A dilute three-dimensional Bose gas with one repulsive step

Spinless bosons fill space, with ħ = mass = 1 and a pair potential v(r) that is 0.25 up to r = 1 and 0 beyond. We bound the ground-state energy per particle, e, in the thermodynamic limit, at the densities n = 0.0005, n = 0.000001, n = 5×10⁻¹¹ and n = 10⁻¹⁶.

Bounds on e are rounded outwards (lower ones down, upper ones up), and the gaps between them come from the printed numbers. Each k² is rounded down.

Solve ∇²f = vf outwards, with sinh(κr)/r and cosh(κr)/r, κ = √v: κ = 0.5 gives f′/f = 0.08198 at r = 1. Matching 1 − a/r gives the scattering length a = 0.08198/1.08198 = 0.07577. Energies marked * are in units of the dilute limit, 2πna. The mean field would give e* ≤ 1.100.

Dyson's lemma. If −∇²f + vf = k²f has f > 0 and f′ ≥ 0 up to R, then integrating along rays in the other particles' Voronoi cells gives H ≥ k²X/2, where X counts the particles with a neighbour within R. The others form a packing, so their share is at most √2/(nR³) (Hales), and e ≥ k²(1 − share)/2.

From above, take such an f with f′(b) just above 0, scaled to 1 from b on. Its product over pairs has e = (n/2)∫g(v − ½∇²ln f) (Jackson–Feenberg). The bracket is nonnegative, and as f ≤ 1 the pair distribution obeys g ≤ f²/(1 − h)², with h = n∫(1 − f²). So e ≤ e₂/(1 − h)², where e₂ = (n/2)∫(f′² + vf²).

Quantity | n = 0.0005 | n = 0.000001 | n = 5×10⁻¹¹ | n = 10⁻¹⁶
na³ | 2.18×10⁻⁷ | 4.35×10⁻¹⁰ | 2.18×10⁻¹⁴ | 4.35×10⁻²⁰
R | 17 | 140 | 4100 | 320000
k² | 0.0000466 | 8.29×10⁻⁸ | 3.29×10⁻¹² | 6.93×10⁻¹⁸
packed share | 0.576 | 0.5154 | 0.410 | 0.432
e* ≥ | 0.0415 | 0.0421 | 0.0407 | 0.0413
b | 6 | 50 | 1500 | 100000
h | 0.00338 | 0.000477 | 0.0000214 | 1.91×10⁻⁷
e₂* | 1.01532 | 1.0018 | 1.0001 | 1.0000
e* ≤ | 1.0223 | 1.0028 | 1.0002 | 1.0001

Cells (Lieb–Yngvason). In Neumann cells of side ℓ, keep a share η of the kinetic energy, with gap Δ = ηπ²/(2ℓ²), and turn the rest into UX, with U = (1 − η)k²/2. In the constant state |0⟩ of p particles, let q be the chance that a pair is within R, and q₀ ≤ 1 its value without walls. Then ⟨X⟩ ≥ x = p(q/q₀)(1 − (1 − q₀)^(p−1)), and counting pairs gives ⟨X²⟩/⟨X⟩ ≤ w = min(p, p(p − 1)q[2 + (p − 2)(4q₀ + (p − 3)q)]/x). Since X ≥ X|0⟩⟨0|X/⟨X⟩, the cell's energy Eₚ is at least the smaller root of E² − (Δ + Uw)E + ΔUx, and E₁ = 0. If Eₚ ≥ μp − c up to a p at which Eₚ ≥ μp, superadditivity extends that to all p, and e ≥ μ − c/(nℓ³). The tables show a few p, and their x, w and Eₚ* use unrounded inputs.

n = 0.0005: ℓ = 19, R = 5.6, k² = 0.00132 and η = 0.31 give Δ* = 17.8, U* = 1.91 and q = 0.07514. Take μ* = 0.4873.
p | 2 | 3 | 8 | 13
x | 0.1503 | 0.4266 | 3.072 | 6.773
w | 2.000 | 2.567 | 8.000 | 13.00
Eₚ* | 0.2393 | 0.6589 | 3.538 | 6.351
Eₚ* − μ*p | −0.7353 | −0.803 | −0.3604 | 0.0161
The worst of all p ≤ 13 is p = 3, so e* ≥ 0.4873 − 0.803/3.4295, which certifies 0.253.

n = 0.000001: ℓ = 190, R = 34, k² = 0.0000058 and η = 0.19 give Δ* = 54.6, U* = 4.93 and q = 0.01946. Take μ* = 0.8360.
p | 2 | 3 | 6 | 13 | 19
x | 0.03892 | 0.1154 | 0.5564 | 2.665 | 5.456
w | 2.000 | 2.121 | 2.746 | 5.919 | 10.89
Eₚ* | 0.1630 | 0.4811 | 2.275 | 9.686 | 15.90
Eₚ* − μ*p | −1.509 | −2.0269 | −2.741 | −1.182 | 0.016
The worst of all p ≤ 19 is p = 6, so e* ≥ 0.8360 − 2.741/6.859, which certifies 0.436.

n = 5×10⁻¹¹: ℓ = 8100, R = 720, k² = 6.09×10⁻¹⁰ and η = 0.092 give Δ* = 291, U* = 11.6 and q = 0.002657. Take μ* = 1.365.
p | 2 | 13 | 27 | 55 | 83
x | 0.005313 | 0.4078 | 1.798 | 7.305 | 16.09
w | 2.000 | 2.461 | 4.033 | 10.74 | 22.67
Eₚ* | 0.05716 | 4.372 | 19.06 | 71.77 | 127.3
Eₚ* − μ*p | −2.67284 | −13.373 | −17.795 | −3.305 | 14.005
The worst of all p ≤ 83 is p = 27, so e* ≥ 1.365 − 17.795/26.57205, which certifies 0.695.

n = 10⁻¹⁶: ℓ = 1.1×10⁶, R = 40000, k² = 3.55×10⁻¹⁵ and η = 0.031 give Δ* = 2660, U* = 36.1 and q = 0.0001933. Take μ* = 1.762.
p | 2 | 67 | 134 | 339 | 544
x | 0.0003866 | 0.8491 | 3.399 | 21.41 | 54.09
w | 2.000 | 2.875 | 5.521 | 24.99 | 62.39
Eₚ* | 0.01360 | 29.85 | 119.2 | 725.1 | 1540
Eₚ* − μ*p | −3.5104 | −88.204 | −116.908 | 127.782 | 581.472
The worst of all p ≤ 544 is p = 134, so e* ≥ 1.762 − 116.908/133.1, which certifies 0.883.

Result | n = 0.0005 | n = 0.000001 | n = 5×10⁻¹¹ | n = 10⁻¹⁶
e* ≥, cells reoptimized for Temple's Ux(Δ − Uw)/(Δ − Ux) | 0.227 | 0.412 | 0.689 | 0.882
best gap/upper bound | 75% | 57% | 31% | 12%